The magnetization curve of the spin-(½, 1, 1, ½) Heisenberg dimer–plaquette chain

Each cell n ∈ ℤ has spins aₙ, bₙ, cₙ and dₙ of lengths ½, 1, 1 and ½ (ħ = 1), and

H = H₀ − h Sᶻ_total, with H₀ = Σₙ [aₙ·bₙ + aₙ·cₙ + bₙ·dₙ + cₙ·dₙ + 0.5 bₙ·cₙ + 1.5 dₙ·aₙ₊₁].

Bound M, the ground state's Sᶻ per cell, for h ≥ 0.

Bounds on energies, M and h are rounded outwards (lower ones down, upper ones up). Widths come from the printed bounds.

Let e(h) be the ground-state energy per cell. At h = 3.2, the translates of

K = a₁·b₁ + a₁·c₁ + b₁·d₁ + c₁·d₁ + 0.5 b₁·c₁ + 1.5 d₁·a₂ − 2.25 aᶻ₁ − 0.95 aᶻ₂ − 3.2 bᶻ₁ − 3.2 cᶻ₁ − 3.2 dᶻ₁

add up to H. The lowest sectors of K begin at −5.422 for total Sᶻ = ½ (18 states), −7.4453 for 3/2 (12), −7.432 for 5/2 (5) and −6.725 for 7/2 (1). So e(3.2) ≥ −7.446.

Below, L ≤ e comes in the same way from clusters of up to nine spins, with optimized weights. These are separate certificates, which are not printed, and L(3.2) = −7.379 improves on the bound from K. A matrix-product state with ⟨H₀⟩ ≤ ε and magnetization m (both rounded safely) gives e ≤ U = ε − hm, rounded up. Reversing all spins shows that M ≥ 0 for h > 0. A ground state at h is a trial state at h′, so (h′ − h)M ≤ U(h) − L(h′), and the best h′ on each side gives the last column. A cluster certificate proves M = 3 for h > 4.138.

h | ε | m | U | L | proved M
0 | −2.7617 | 0 | −2.7617 | −2.802 | within ±0.57
0.4 | −2.5616 | 1 | −2.9616 | −2.989 | 0.39 to 1.07
0.8 | −2.5616 | 1 | −3.3616 | −3.386 | 0.93 to 1.20
1.2 | −2.3176 | 1.2163 | −3.7771 | −3.838 | 0.98 to 1.53
1.6 | −1.8775 | 1.535 | −4.3335 | −4.389 | 1.23 to 1.81
2 | −1.4577 | 1.7683 | −4.9943 | −5.057 | 1.51 to 1.98
2.4 | −0.9624 | 2 | −5.7624 | −5.792 | 1.76 to 2.03
2.8 | −0.9624 | 2 | −6.5624 | −6.576 | 1.92 to 2.05
3.2 | −0.9624 | 2 | −7.3624 | −7.379 | 1.96 to 2.14
3.6 | −0.0953 | 2.2483 | −8.1891 | −8.217 | 2.02 to 2.49
4 | 1.3525 | 2.6279 | −9.1591 | −9.183 | 2.35 to 2.92
4.4 | 2.875 | 3 | −10.325 | −10.325 | 3

The trial states stay at m ≈ 1 (1/3 of saturation) from h = 0.4 to 0.8, but with U − L up to 0.0274 there, M is held only loosely. The trial state at h = 0.4 has, averaged over n, ⟨aᶻₙ⟩ = −0.141, ⟨bᶻₙ⟩ = 0.641, ⟨cᶻₙ⟩ = 0.641, ⟨dᶻₙ⟩ = −0.141, ⟨aₙ·bₙ⟩ = −0.702, ⟨aₙ·cₙ⟩ = −0.702, ⟨bₙ·dₙ⟩ = −0.702, ⟨cₙ·dₙ⟩ = −0.702, ⟨bₙ·cₙ⟩ = 1.000 and ⟨dₙ·aₙ₊₁⟩ = −0.169.

The trial energy −0.9624 − 2h exceeds L(2.4) by at most 0.0296 and L(3.2) by at most 0.0166, so 2 − 0.0296/(h − 2.4) ≤ M ≤ 2 + 0.0166/(3.2 − h) in between. For 2.6 ≤ h ≤ 3, this keeps M within 1.85 to 2.09, where 2 is 2/3 of saturation. The trial state at h = 2.4 has, averaged over n, ⟨aᶻₙ⟩ = 0.055, ⟨bᶻₙ⟩ = 0.945, ⟨cᶻₙ⟩ = 0.945, ⟨dᶻₙ⟩ = 0.055, ⟨aₙ·bₙ⟩ = −0.131, ⟨aₙ·cₙ⟩ = −0.131, ⟨bₙ·dₙ⟩ = −0.131, ⟨cₙ·dₙ⟩ = −0.131, ⟨bₙ·cₙ⟩ = 1.000 and ⟨dₙ·aₙ₊₁⟩ = −0.625.

At h = 2.8, the rows 2.4 and 3.2 give (−5.792 + 6.5624)/0.4 ≤ M ≤ (−6.5624 + 7.379)/0.4. That interval depends on the cluster (a run of sites in the order a₁, b₁, c₁, d₁, a₂, …) as follows. The row a₁…a₂ beats the −7.446 of K on the same cluster, because K has simple weights in place of the optimal ones.

best of up to three clusters of each length, by the sum of both L | L(2.4) | L(3.2) | M(2.8) | width, as a part of saturation | time
a₁…a₂ | −5.999 | −7.437 | 1.40 to 2.19 | 26% | 0.08 s
d₁…a₃ | −5.885 | −7.418 | 1.69 to 2.14 | 15% | 0.1 s
a₁…c₂ | −5.827 | −7.405 | 1.83 to 2.11 | 9.3% | 0.2 s
b₁…a₃ | −5.806 | −7.399 | 1.89 to 2.10 | 7.0% | 0.6 s
first table (up to 9 spins) | −5.792 | −7.379 | 1.92 to 2.05 | 4.3% | 1 s

The rounded table can't prove an exactly flat plateau, but it limits how wide one can be. A state of magnetization M has ⟨H₀⟩ ≥ L + hM for every row of the first table. To be a ground state it must lie at or below every trial energy, which is possible only between the fields listed here for chosen values of M.

M | ⟨H₀⟩ ≥ | lowest h | highest h
0 | −2.802 | 0 | (−2.5616 + 2.802)/1 ≤ 0.25
1 | −2.586 | (−2.586 + 2.7617)/1 ≥ 0.17 | (−2.3176 + 2.586)/(1.2163 − 1) ≤ 1.25
2 | −0.976 | (−0.976 + 1.4577)/(2 − 1.7683) ≥ 2.07 | (−0.0953 + 0.976)/(2.2483 − 2) ≤ 3.55